Ground-state conditions on ⟨X⟩ for the transverse-field Ising antiferromagnet on the hyperkagome lattice, h = 2

Spins 1/2 with Pauli matrices X, Y, Z sit on the infinite hyperkagome lattice (corner-sharing triangles in three dimensions). Its 3D cell has six sites (A1 to A6), and A4(0,1,0) is A4 shifted by (0,1,0) cells. Each cell's twelve bonds are equivalent, with J = 1: A1–A2, A1–A3, A1–A4, A1–A5, A2–A4(0,1,0), A2–A5, A2–A6(1,1,0), A3–A4, A3–A5(0,0,1), A3–A6, A4–A6(1,0,0), A5–A6(0,0,−1).
H = Σ J ZᵢZⱼ − h Σ Xᵢ counts each bond once, with h = 2. Bound x, the mean of ⟨X⟩ over the sites, from both sides, for every periodic state that has the least energy per site, e.

Bounds and ranges are rounded outwards (lower ends down, upper ends up). Widths and percentages come from the printed numbers.

Let z be the mean of ⟨ZZ⟩ over the bonds and x that of ⟨X⟩ over the sites. Then e = 2z − 2x. A ground state is stationary, ⟨[H, O]⟩ = 0 for any local O. It is also stable, ⟨P†[H, P]⟩ ≥ 0, as no local operator P can lower its energy (Bratteli–Kishimoto–Robinson). Both conditions are linear in the state, so they survive averaging over symmetries.

Call A1 site 0 and its neighbours A2, A3, A4, A5 sites 1 to 4. Then
  [H, Z₀]/2i = 2Y₀
  [H, Y₀]/2i = −2Z₀ − X₀Z₁ − X₀Z₂ − X₀Z₃ − X₀Z₄
For P = aZ₀ + ibY₀, stability reads a²(2x) + 2ab(2) + b²(2x − 4z) ≥ 0 for all real a and b. So x > 0 and, since |⟨ZZ⟩| ≤ 1, the determinant gives 2x² + 4x ≥ 2. That alone proves x ≥ 0.414.
Stationarity of Y₀Z₁, with equivalent strings merged, is
  −x + 2⟨Y₀Y₁⟩ − 2z − ⟨X₀Z₁Z₂⟩ − ⟨X₀Z₁Z₃⟩ − ⟨X₀Z₁Z₄⟩ = 0.

Any state bounds e from above. These repeat a unit along the given cell vectors, perhaps with commuting or disjoint gates on top, so that interval arithmetic can evaluate them on the infinite lattice.
optimized unit | repeated by | e ≤
six unentangled spins | (1,0,0) (0,1,0) (0,0,1) | −2 + 10⁻⁶
six spins with 12 commuting gates exp(−iθSᶻSᶻ), one a bond, in local axes | (1,0,0) (0,1,0) (0,0,1) | −2.1861
one 13-site and one 11-site cluster | (1,2,1) (1,0,1) (1,0,−1) | −2.1354
one 13-site and one 11-site cluster joined by five 4-site gates | (1,2,2) (1,2,0) (1,0,0) | −2.1947

The matrix ⟨P†Q⟩ over any list of operators is positive semidefinite in every state. A ground state averaged over symmetries keeps its energy, so entries can be equated under translations and 24 point operations, and many vanish or coincide by spin symmetries and time reversal. Optimizing over the remaining entries, or moments, is a semidefinite program, whose dual certificate is verified in interval arithmetic. The list is centred on A1, with 1 included, and reach is the sum of an operator's sites' distances from the centre, in bonds. This positivity uses X, Y, Z to reach 3 (87); H's own bond strings to reach 4 (18); other Pauli strings on bonds to reach 3 (112); products of spins two steps apart to reach 2 (108). Stability uses X, Y, Z to reach 3 (87); bond strings to reach 1 (36). The equations come from those short products O of two listed operators whose commutator needs no new moment. Each row minimizes and maximizes x, and also e where no trial energy is assumed.
row | constraints | moments | equations | x | width, of the possible 2 | e | seconds for x
1 | positivity, and e at most the unentangled state's | 1145 | 0 | 0.695 to 1.000 | 15% | ≥ −2.2002 | 3
2 | positivity, and e at most the best trial state's | 1145 | 0 | 0.892 to 0.945 | 2.7% | ≥ −2.2002 | 3
3 | positivity and stationarity, with no trial state | 1145 | 52 | −0.846 to 0.924 | 89% | −2.2002 to 2.5179 | 3
4 | row 3, and stability for P on one site | 1145 | 52 | 0.806 to 0.924 | 5.9% | −2.2002 to −2.0170 | 3
5 | row 3, and stability for sums of one-site operators | 1253 | 84 | 0.883 to 0.924 | 2.1% | −2.2001 to −2.1462 | 5
6 | row 5, with bond strings in those sums | 1495 | 144 | 0.918 to 0.924 | 0.30% | −2.2001 to −2.1967 | 8
7 | row 6 without stationarity | 1495 | 0 | 0.913 to 0.926 | 0.65% | −2.2002 to −2.1960 | 8
8 | row 6, and e at most the best trial state's | 1495 | 144 | 0.918 to 0.924 | 0.30% | ≥ −2.2001 | 7
9 | row 8 with longer lists | 3524 | 225 | 0.920 to 0.923 | 0.15% | ≥ −2.1999 | 60

Row 9 takes H's own bond strings to reach 5 (34); other Pauli strings on bonds to reach 4 (144); products of spins two steps apart to reach 3 (180); three-spin products to reach 2 (162) for positivity and bond strings to reach 2 (54) for stability. The trial energy alone (row 2) leaves a window of 0.053, stability and stationarity alone (row 6) leave 0.006, and together (row 8) they leave 0.006. With no wavefunction at all, the conditions prove e ≤ −2.1967, which beats every trial state here.

The rows' certificates aren't printed. Row 9 gives the best lower bound on e, and row 6 the best upper one. So −2.1999 ≤ e ≤ −2.1967, which is 0.1967 to 0.1999 below the unentangled state's −2. Diagonalizing 12 sites with periods (1,1,0) (1,0,1) (0,1,1) gives an uncertified −2.2036, which the lower bound rules out for the infinite lattice.
The result is 0.920 ≤ x ≤ 0.923, from row 9. The unentangled state has 1.000, which is ruled out, and the best trial state has 0.926, which is ruled out. Row 8 also bounds other symmetry-averaged means:
mean | proved range
z | −0.181 to −0.175
ZZ on A1–A6 (2 steps apart) | 0.031 to 0.058
ZZ on A1–A2(0,−1,0) (2 steps apart) | 0.031 to 0.058
ZZ on A1–A2(0,0,1) (3 steps apart) | −0.030 to 0.010
ZZ on A1–A2(−1,−1,0) (3 steps apart) | −0.040 to 0.016
ZZ on A1–A1(1,0,0) (4 steps apart) | −0.051 to 0.059

At other fields, row 6 needs no trial state to give:
h | x | e | width of e's range, relative to its lower end
0.5 | 0.438 to 0.733 | −0.9576 to −0.8002 | 16%
1 | 0.722 to 0.828 | −1.3275 to −1.2747 | 4.0%
1.5 | 0.866 to 0.888 | −1.7493 to −1.7363 | 0.74%
2.5 | 0.943 to 0.946 | −2.6669 to −2.6657 | 0.045%
3 | 0.958 to 0.960 | −3.1431 to −3.1426 | 0.016%
4 | 0.975 to 0.976 | −4.1113 to −4.1111 | 0.0049%